The best shape of cluster for the t–Jz model on the comb at n = 7/8

Spin-½ electrons move on an infinite one-dimensional lattice with sites A and B in each cell, and the operators c are projected so that no site is doubly occupied. Each cell's bonds, with the far end's cell offset in brackets, are of two types:
  α (backbone): A–A(1)
  β (teeth): A–B
Coordination numbers are 3 for A, and 1 for B.

  H = Σ_bonds [−t T_ij + Jz(Sᶻ_i Sᶻ_j − (1/4) n_i n_j)],

with T_ij = Σ_σ (c†_iσ c_jσ + h.c.), n_i = n_i↑ + n_i↓ and S_i the spin at i. Here t = 1 and Jz = 0.3. There are n = 7/8 electrons per site, or 7/4 per cell, with any magnetization, and e is the ground-state energy per site.

Which of these clusters of six sites gives the highest lower bound on e? Sites are named by position, so B1 is site B of cell 1.
  (a) A0 B0 A1 A2 A3 A4
  (b) A0 A1 B1 A2 A3 A4
  (c) A0 A1 A2 B2 A3 A4
  (d) A0 B0 A1 A2 A3 B3
  (e) A0 B0 A1 A2 B2 A3
  (f) A0 B0 A1 B1 A2 A3
  (g) A0 A1 B1 A2 B2 A3
  (h) A0 B0 A1 B1 A2 B2

Bounds are rounded outwards (lower ones down, upper ones up). Gaps come from the printed numbers.

Averaging a ground state over the lattice's symmetries keeps its energy and gives equivalent terms equal means. So if a cluster operator h has the same total coefficient, for each type of term, as one cell of H − μ Σ n_i, then 2e − 1.75μ = ⟨h⟩, which is at least the lowest level λ of h over all sectors of particle number and Sᶻ. Each bound has its own best μ, and a cluster's means refer to a mixture of the lowest states of h with the right density. A cell has one α bond and one β bond, so with the sites numbered as listed, equal weights are:
cluster | bonds | shape | weight of a bond (α, β) | of a site (A, B)
(a) | α 13 34 45 56, β 12 | path | 1/4, 1 | 1/5, 1
(b) | α 12 24 45 56, β 23 | tree | 1/4, 1 | 1/5, 1
(c) | α 12 23 35 56, β 34 | tree | 1/4, 1 | 1/5, 1
(d) | α 13 34 45, β 12 56 | path | 1/3, 1/2 | 1/4, 1/2
(e) | α 13 34 46, β 12 45 | tree | 1/3, 1/2 | 1/4, 1/2
(f) | α 13 35 56, β 12 34 | tree | 1/3, 1/2 | 1/4, 1/2
(g) | α 12 24 46, β 23 45 | tree | 1/3, 1/2 | 1/4, 1/2
(h) | α 13 35, β 12 34 56 | tree | 1/2, 1/3 | 1/3, 1/3

Upper bounds come from trial states. Uncorrelated sites, filled at random, have energy −147/2560. A Fermi sea with one fixed spin direction on each site (a net spin of 0.44 per site) gives e ≤ −0.3313. Matrix-product states of bond dimension 16 and 40 give e ≤ −0.3679 and −0.3680. A gap is the distance from a lower bound to −0.3680, relative to the energy −147/2560 + 0.3680 ≈ 0.3106 gained over the uncorrelated sites.

Each bound is at its best μ. N lists the particle numbers in one optimal mixture, with uncertified probabilities.
cluster | equal weights | optimized weights | gap | N | seconds
(a) | −0.4215 | −0.3993 | 10% | 4 (0.03), 5 (0.97) | 0.4
(b) | −0.4335 | −0.3838 | 5.1% | 4 (0.05), 5 (0.95) | 0.7
(c) | −0.4369 | −0.3819 | 4.5% | 4 (0.04), 5 (0.96) | 0.3
(d) | −0.4042 | −0.4016 | 11% | 5 (0.91), 6 (0.09) | 0.2
(e) | −0.4107 | −0.3848 | 5.4% | 5 (0.91), 6 (0.09) | 0.6
(f) | −0.4098 | −0.3837 | 5.1% | 5 (0.91), 6 (0.09) | 0.5
(g) | −0.4178 | −0.3830 | 4.8% | 5 (0.91), 6 (0.09) | 0.2
(h) | −0.4038 | −0.3847 | 5.4% | 5 (0.75), 6 (0.25) | 0.4

Cluster (c) is best after optimization, while with equal weights (h) is best. Reweighting helps (c) most, by 0.0550.

The weights of (d), at μ = 2.01, round to
  h = −0.71(T_13 + T_45)/2 − 0.29 T_34 − (T_12 + T_56)/2 + 0.19(Sᶻ_1 Sᶻ_3 + Sᶻ_4 Sᶻ_5)/2 + 0.11 Sᶻ_3 Sᶻ_4 + 0.3(Sᶻ_1 Sᶻ_2 + Sᶻ_5 Sᶻ_6)/2 − 0.01(n_1 n_3 + n_4 n_5)/2 − 0.065 n_3 n_4 − 0.075(n_1 n_2 + n_5 n_6)/2 − 0.96(n_1 + n_5)/2 − 1.05(n_3 + n_4)/2 − 2.01(n_2 + n_6)/2.
With 0, 1, 2, … electrons the lowest levels are about 0.00, −1.38, −2.72, −3.61, −4.18, −4.321, −4.320. The proved minimum gives e ≥ [−4.3207 + 2.01 × 1.75]/2 = −0.4016.

The weights of (g), at μ = 1.86, round to
  h = −0.56(T_12 + T_46)/2 − 0.44 T_24 − (T_23 + T_45)/2 + 0.3(Sᶻ_1 Sᶻ_2 + Sᶻ_4 Sᶻ_6)/2 + 0.3(Sᶻ_2 Sᶻ_3 + Sᶻ_4 Sᶻ_5)/2 + 0.26(n_1 n_2 + n_4 n_6)/2 − 0.335 n_2 n_4 − 0.075(n_2 n_3 + n_4 n_5)/2 − 0.62(n_1 + n_6)/2 − 1.24(n_2 + n_4)/2 − 1.86(n_3 + n_5)/2.
The levels are about 0.00, −1.54, −2.80, −3.47, −3.93, −4.021, −4.020. The proved minimum gives e ≥ [−4.0211 + 1.86 × 1.75]/2 ≥ −0.3831. A separate certificate, not shown, has less rounded coefficients, and its own minimum over all particle numbers gives −0.3830.

For (c), at μ = 1.65, h is the sum over rows of the coefficient times the average of the operators.
operators | equal share | mean at equal shares (uncertified) | optimized coefficient, rounded
T_ij on α bonds, total −1:
  T_12, T_56 | 1/2 | 0.14 | −0.27
  T_23, T_35 | 1/2 | 0.53 | −0.73
Sᶻ_i Sᶻ_j on α bonds, total 0.3:
  Sᶻ_1 Sᶻ_2, Sᶻ_5 Sᶻ_6 | 1/2 | −0.21 | −0.01
  Sᶻ_2 Sᶻ_3, Sᶻ_3 Sᶻ_5 | 1/2 | −0.002 | 0.31
n_i n_j on α bonds, total −0.075:
  n_1 n_2, n_5 n_6 | 1/2 | 0.82 | 0.17
  n_2 n_3, n_3 n_5 | 1/2 | 0.37 | −0.245
n_i on A, total −1.65:
  n_1, n_6 | 2/5 | 0.97 | −0.32
  n_2, n_5 | 2/5 | 0.85 | −0.63
  n_3 | 1/5 | 0.51 | −0.7
The terms that leave no choice add −T_34 + 0.3 Sᶻ_3 Sᶻ_4 − 0.075 n_3 n_4 − 1.65 n_4.
The levels are about 0.00, −2.32, −3.05, −3.48, −3.652, −3.652, −3.605. The proved minimum gives e ≥ [−3.6521 + 1.65 × 1.75]/2 = −0.3823. A separate certificate with less rounded coefficients gives −0.3819. Equal weights let ⟨n_1⟩ exceed ⟨n_3⟩ by 0.46, and the optimum brings both to about 0.80.

The gap 0.0139 of (c) splits among the terms of H by the difference of their uncertified means:
term | coefficient per site | mean in the bound | in the best trial state | part of the gap
T_ij on α bonds | −0.5 | 0.37675 | 0.36320 | 0.00678
T_ij on β bonds | −0.5 | 0.20440 | 0.19435 | 0.00503
Sᶻ_i Sᶻ_j on α bonds | 0.15 | −0.13835 | −0.12841 | 0.00149
n_i n_j on α bonds | −0.0375 | 0.60679 | 0.60029 | 0.00024
Sᶻ_i Sᶻ_j on β bonds | 0.15 | −0.13098 | −0.12938 | 0.00024
n_i n_j on β bonds | −0.0375 | 0.75000 | 0.75019 | −0.00001
These approximate parts add up to 0.01377.

Two shapes can share H, each adding its own λ. Pairing (c) with (g) gives −0.3814, and pairing it with (a), (b), (d), (e), (f) or (h) gains nothing at this precision.

Result: −0.3814 ≤ e ≤ −0.3680, a gap of 4.3%. The lower bound comes from pairing (c) with (g), by a separate certificate that is not shown. The best mean-field energy found, −0.3313, is too high by 0.0367 to 0.0501.

With Jz set to zero, the optimized bounds become (a) −0.2978, (b) −0.2976, (c) −0.2975, (d) −0.3018, (e) −0.3018, (f) −0.3018, (g) −0.3018 and (h) −0.3018, so the lead is unchanged.